Bounds on the lowest ²A₁ and ⁴B₂ levels of LiHeH₂⁴⁺ (60° rhombus, R = 1.25 bohr)

Three electrons move in the continuum around fixed nuclei: H(1), Li, H(2) and He go round a rhombus of side R, whose angle at H(1) is 60°, where R = 1.25. In atomic units Ĥ = h₁ + h₂ + h₃ + 1/r₁₂ + 1/r₁₃ + 1/r₂₃, with h = −∇²/2 − 1/r_H(1) − 3/r_Li − 1/r_H(2) − 2/r_He. Energies omit the nuclear repulsion, 2·2/1.25 + 2·3/1.25 + 6/1.25 + 1/2.165 ≈ 13.262. The point group is C2v, with H(1) at (0, 1.08, −0.09), Li at (0, 0, 0.54), H(2) at (0, −1.08, −0.09) and He at (0, 0, −0.71). In each of the sectors ²A₁ (totally symmetric) and ⁴B₂ (transforming like y), the levels are E₀ ≤ E₁ ≤ …, with each multiplet counted once. Enclose E₀.

Bounds are rounded outwards (lower ones and ρ down, upper ones up). Percentage gaps come from the printed numbers.

The simplest bound unites the centres. With the hydrogen-like g_A = −∇²/2 − 7/r_A, h = (1/7)g_H(1) + (3/7)g_Li + (1/7)g_H(2) + (2/7)g_He, so dropping the repulsion and filling each g's shells gives at least −55.125 for doublets (1s² 2s) and −36.75 for quartets (1s 2s 2p). The states of h below −1.17 are counted by the eigenvalues above 1 of its Birman–Schwinger kernel. Expanding that in 2024 Sturmians, with a bound on the rest, shows that eigenvalue number 30 is at most 0.969, so there are only 29: 12×a₁ + 7×b₂ + 7×b₁ + 3×a₂. Gaussian orbitals |i⟩ approximate those, and 4×a₁ + 2×b₂ + a₂ + 2×b₁ more allow for correlation. Bounds on their residuals prove h ≥ Σ eᵢ|i⟩⟨i| − 1.17(1 − P), where P projects on all 38. These are the main ones used below, with their radius about the centre of charge, their mean inverse distance from each kind of centre (which shows where they sit) and their e:

orbital | √⟨r²⟩ | ⟨1/r_H(1)⟩ | ⟨1/r_Li⟩ | ⟨1/r_He⟩ | e
1a₁ | 0.727 | 0.84 | 2.81 | 0.95 | −7.840
2a₁ | 0.959 | 0.82 | 1.20 | 2.05 | −5.632
1b₂ | 1.22 | 1.10 | 0.93 | 0.84 | −4.411
1b₁ | 1.27 | 0.70 | 0.95 | 0.82 | −3.780
3a₁ | 1.5 | 0.94 | 0.89 | 0.82 | −3.434
4a₁ | 1.6 | 0.66 | 0.89 | 0.82 | −3.004
2b₂ | 1.7 | 0.68 | 0.74 | 0.71 | −2.676
1a₂ | 1.9 | 0.62 | 0.60 | 0.58 | −2.393
3b₂ | 2.5 | 0.55 | 0.53 | 0.49 | −2.150

Without repulsion a configuration has its bare energy, the sum of its e. Bazley's projection restores part of the repulsion: by Cauchy–Schwarz, 1/r₁₂ is at least the operator that is (Q r₁₂ Q)⁻¹ on a set Q of orbital pairs and 0 elsewhere. One use of it is to split Ĥ into pairs, as half the sum of hᵢ + hⱼ + 2/rᵢⱼ. Each term is then above −11.900 (³A₁) as a triplet and −12.939 (¹A₁) as a singlet. That gives (3/4)(−11.900 − 12.939) ≥ −18.630 for doublets, which have on average 3/2 pairs of each kind, and (3/2)(−11.900) ≥ −17.850 for quartets, whose three pairs are all triplets. With the three projected repulsions kept together, a state with an electron outside P is only known to lie above the other two electrons' bound plus that electron's −1.17. That is a ceiling on the bounds, at −14.203 − 1.17 = −15.373 for doublets and −12.672 − 1.17 = −13.842 for quartets. With all pairs in Q, the sectors with the lowest bounds are:

sector | lowest configuration | bare | configurations | E₀ ≥
²A₁ | (1a₁)² 2a₁ | −7.840 − 7.840 − 5.632 = −21.312 | 4856 | −18.084
²B₂ | (1a₁)² 1b₂ | −7.840 − 7.840 − 4.411 = −20.091 | 4569 | −17.046
²B₁ | (1a₁)² 1b₁ | −7.840 − 7.840 − 3.780 = −19.460 | 4569 | −16.442
²A₂ | (1a₁)² 1a₂ | −7.840 − 7.840 − 2.393 = −18.073 | 4284 | −15.531
⁴B₂ | 1a₁ 2a₁ 1b₂ | −7.840 − 5.632 − 4.411 = −17.883 | 2118 | −15.601
⁴B₁ | 1a₁ 2a₁ 1b₁ | −7.840 − 5.632 − 3.780 = −17.252 | 2118 | −14.988
⁴A₁ | 1a₁ 2a₁ 3a₁ | −7.840 − 5.632 − 3.434 = −16.906 | 2132 | −14.840
⁴A₂ | 1a₁ 1b₂ 1b₁ | −7.840 − 4.411 − 3.780 = −16.031 | 2068 | −14.020

The next bare energies in ²A₁ are (1a₁)² 3a₁ at −19.114, 1a₁ (2a₁)² at −19.104 and (1a₁)² 4a₁ at −18.684. The next bare energies in ⁴B₂ are 1a₁ 2a₁ 2b₂ at −16.148, 1a₁ 1b₂ 3a₁ at −15.685 and 1a₁ 2a₁ 3b₂ at −15.622. With Q limited to pairs of the lowest orbitals (42 s in all), the ceiling and the first two levels' bounds are:

orbitals | ²A₁ ceiling | E₀ ≥ | E₁ ≥ | ⁴B₂ ceiling | E₀ ≥ | E₁ ≥
2 | −15.530 | −18.383 | −17.795 | −13.906 | −17.148 | −15.687
3 | −15.524 | −18.377 | −17.789 | −13.906 | −15.765 | −15.413
4 | −15.520 | −18.372 | −17.785 | −13.906 | −15.765 | −15.413
6 | −15.487 | −18.310 | −16.841 | −13.887 | −15.733 | −15.394
9 | −15.476 | −18.272 | −16.726 | −13.877 | −15.698 | −14.858
13 | −15.473 | −18.265 | −16.486 | −13.876 | −15.678 | −14.366
29 | −15.459 | −18.235 | −16.454 | −13.868 | −15.657 | −14.222
33 | −15.421 | −18.173 | −16.393 | −13.853 | −15.619 | −14.191
38 | −15.373 | −18.084 | −16.340 | −13.842 | −15.601 | −14.177

For a normalized ψ of K symmetrized correlated Gaussians, λ = ⟨Ĥ⟩ is an upper bound and r = (Ĥ − λ)ψ is the residual. If λ < ρ ≤ E₁, then (Ĥ − E₀)(Ĥ − ρ) ≥ 0, which gives Temple's E₀ ≥ λ − ‖r‖²/(ρ − λ). Even with half its kinetic energy, h is certified to stay above −13.2. So with T the electrons' kinetic energy and any s > 0, Ĥ + c ≥ (T + s)/2 for c = 39.6 + s/2. Dividing the product by Ĥ + c discounts the residual's short wavelengths, and gives the weighted bound E₀ ≥ λ − μ(ρ + c)/(ρ − λ) for a certified μ ≥ 2⟨r|(T + s)⁻¹|r⟩. Both norms are rounded up far enough to cover the rounding of λ.

²A₁ has ρ = −16.34, s = 10 and c = 44.6:

K | λ | ‖r‖² | μ | Temple's bound | weighted bound | seconds
4 | −17.678 | 31.4 | 0.291 | −41.2 | −23.825 | 0.2
8 | −17.791 | 25.1 | 0.170 | −35.1 | −21.102 | 0.4
16 | −17.858 | 18.0 | 0.0865 | −29.8 | −19.469 | 0.9
32 | −17.898 | 12.2 | 0.0306 | −25.73 | −18.454 | 3.5
64 | −17.911 | 7.32 | 0.00978 | −22.58 | −18.087 | 13
128 | −17.9147 | 3.90 | 0.00281 | −20.40 | −17.9652 | 51
256 | −17.9157 | 2.09 | 0.000601 | −19.25 | −17.9265 | 210

In the last row ρ − λ = 1.5757, so the weighted bound subtracts 0.000601·28.26/1.5757 ≤ 0.0108.

⁴B₂ has ρ = −14.177, s = 10 and c = 44.6:

K | λ | ‖r‖² | μ | Temple's bound | weighted bound | seconds
4 | −15.334 | 23.3 | 0.250 | −35.5 | −21.908 | 0.1
8 | −15.454 | 18.4 | 0.135 | −29.9 | −18.671 | 0.4
16 | −15.512 | 12.1 | 0.0599 | −24.58 | −16.878 | 1.0
32 | −15.539 | 9.14 | 0.0214 | −22.25 | −16.018 | 3.1
64 | −15.548 | 4.42 | 0.00610 | −18.78 | −15.684 | 12
128 | −15.5507 | 2.38 | 0.00178 | −17.29 | −15.5902 | 51
256 | −15.55143 | 1.16 | 0.000400 | −16.396 | −15.56029 | 230

In the last row ρ − λ = 1.37443, so the weighted bound subtracts 0.000400·30.423/1.37443 ≤ 0.00886.

Here are the lower bounds together. In brackets is each one's gap to the best upper bound, relative to the ionization energy (the ion's ground energy, from a separate trial function, less this level's upper bound: −14.098 + 17.915 = 3.817 for ²A₁) and the mean electron repulsion (2.220 for ⁴B₂).

method | ²A₁ | ⁴B₂
united centres | −55.125 (975%) | −36.75 (955%)
bare | −21.312 (89%) | −17.883 (105%)
pairs | −18.630 (19%) | −17.850 (104%)
Bazley, 38 orbitals | −18.084 (4.4%) | −15.601 (2.2%)
Temple | −19.25 (35%) | −16.396 (38%)
weighted | −17.9265 (0.28%) | −15.56029 (0.40%)
E₀ ∈ | [−17.9265, −17.9157] | [−15.56029, −15.55143]

⁴B₂ − ²A₁ is in [2.35541, 2.37507], and the first row whose bound on ⁴B₂ proves that order is "bare". Adding at least 13.261 for the centres puts ²A₁ above −4.666, at least 4.556 above separated ground-state Li⁺ + He⁺ + H⁺ + H⁺ (at most −(3 − 5/16)² − 2 ≤ −9.222, by a screened 1s² trial function). Adding at least 13.261 for the centres puts ⁴B₂ above −2.300, at least 4.700 above separated ground-state Li²⁺ + He⁺ + H + H⁺ (−9/2 − 2 − 1/2 = −7). The lowest doublet is ²A₁, as the same methods give ²B₂ ≥ −17.046, ²B₁ ≥ −16.442 and ²A₂ ≥ −15.531. The lowest quartet is ⁴B₂, as the same methods give ⁴B₁ ≥ −14.988, ⁴A₁ ≥ −14.840 and ⁴A₂ ≥ −14.020. The last trial functions have these means, which are not bounds (Σ runs over the electrons or their pairs, and equivalent centres are averaged):

state | kinetic energy | r₁₂ | Σ1/rᵢⱼ | Σ1/r_H(1) | Σ1/r_Li | Σ1/r_He
²A₁ | 10.100 | 1.25 | 3.160 | 2.469 | 6.136 | 3.915
⁴B₂ | 9.257 | 1.55 | 2.220 | 2.699 | 4.740 | 3.705